Magnetization steps of spins 1/2 on a hexagonal antiprism

All 12 sites have spin s = 1/2. H = Σ J Sᵢ·Sⱼ over 24 bonds:
J = 1 on the path 1–2–…–12, 1–6, 1–7, 1–8, 2–8, 2–9, 3–9, 3–10, 4–10, 4–11, 5–11, 5–12, 6–12, 7–12
Bound the lowest energy E(S) of each total spin. With M the total Sᶻ, which M are provably the ground state's in H − hM?

Bounds on E(S) are rounded outwards (lower ones down, upper ones up). Gaps, steps and percentages come from the printed numbers.

The polarized state has E(6) = 24×0.25 = 6. A magnon Σ uᵢS⁻ᵢ lowers this by ε if εuᵢ = Σⱼ J sⱼ(uᵢ − uⱼ). Here Σⱼ J sⱼ is 2 on every site, which leads to ε(ε − 2)³(ε − 3)⁴(ε² − 3ε + 3/2)² = 0. The largest ε is 3 (4-fold). Magnons are bosons whose hard cores and SᶻSᶻ repulsion (J > 0) only raise the energy, so E(6 − k) ≥ 6 − 3k, and ε is the saturation field. A mode with this ε has u = 1 on {1,3,5} and −1 on {2,4,6}, and 0 elsewhere.

For S = 2, split H − M into solvable pieces and their symmetry images, whose minima add up to a lower bound. S(A) sums the spins on the sites A, and a ⊗ b → c gives the sizes of two spins and of their sum. M′ is a piece's own M:
  0.5 S₁·S₂ − 0.5M′ is least at 1/2 ⊗ 1/2 → 0: 0.5×(−0.75) − 0.5×0 = −0.375 [12 images]
  0.25 S(1,2,8)² is least at spin 1/2: 0.25×0.75 = 0.1875 [12 images]
Bonds in several pieces get their full J: 2×0.5 = 1 on 1–2, 1–7 (and bonds equivalent by symmetry). The pieces' fields total 2×0.5 = 1 on every site. Subtract the squares' s(s+1) terms, 6.75. The sum is −12×0.375 + 12×0.1875 − 6.75 = −9, so at M = S, E(S) ≥ −9 + S.

A moment bound minimizes ⟨H⟩ requiring only ⟨O†O⟩ ≥ 0 for spin polynomials O of a given degree (at degree 3, scalars and vectors on connected sites), and that S² acts as S(S+1) in the moments used. From degree 2 it also uses two facts about a sector's lowest state: ⟨[H, Sᵢ·Sⱼ×Sₖ]⟩ = 0, and ⟨[O, [H, O]]⟩ ≥ 0 for O = Σ c Sᵢ·Sⱼ. At S = 2 the sizes are 6 (<0.1 s), 90 (<0.1 s) and 432 (0.3 s) moments. Certified bounds on E(S), with the pieces retuned for each S:
S | multiplets | magnons ≥ | pieces ≥ | degree 1 ≥ | degree 2 ≥ | degree 3 ≥ | trial ≤
5 | 11 | 3.000 | 2.750 | −1.501 | 2.779 | 2.992 | 3.000
4 | 54 | 0.000 | −0.500 | −4.001 | −0.212 | 0.004 | 0.049
3 | 154 | −3.000 | −3.750 | −6.001 | −2.634 | −2.459 | −2.243
2 | 275 | −6.000 | −7.000 | −7.501 | −4.434 | −4.332 | −4.222
1 | 297 | −9.000 | −7.500 | −8.501 | −5.541 | −5.424 | −5.222
0 | 132 | −12.000 | −7.500 | −9.001 | −6.020 | −5.919 | −5.896

Relative to the spectrum's width, about 6 + 5.896 = 11.896, the worst gaps to the trial energies are 51% for magnons (at S = 0), 23% for pieces (at S = 2), 38% for degree 1 (at S = 5), 3.3% for degree 2 (at S = 3) and 1.8% for degree 3 (at S = 3).

M = S is lowest wherever its trial energy − hS is below the lower bound − hS′ of every other spin S′. That proves these steps below saturation:
  M = 0 between h = 0 and −5.424 + 5.896 = 0.472
  M = 1 between h = −5.222 + 5.919 = 0.697 and −4.332 + 5.222 = 0.89
  M = 2 between h = −4.222 + 5.424 = 1.202 and −2.459 + 4.222 = 1.763
  M = 3 between h = −2.243 + 4.332 = 2.089 and 0.004 + 2.243 = 2.247
  M = 4 between h = 0.049 + 2.459 = 2.508 and 3 − 0.049 = 2.951
  M = 5 between h = 3 − 0.004 = 2.996 and 6 − 3 = 3
The widest of these, at 1/3 of the full M, spans 19% of the saturation field.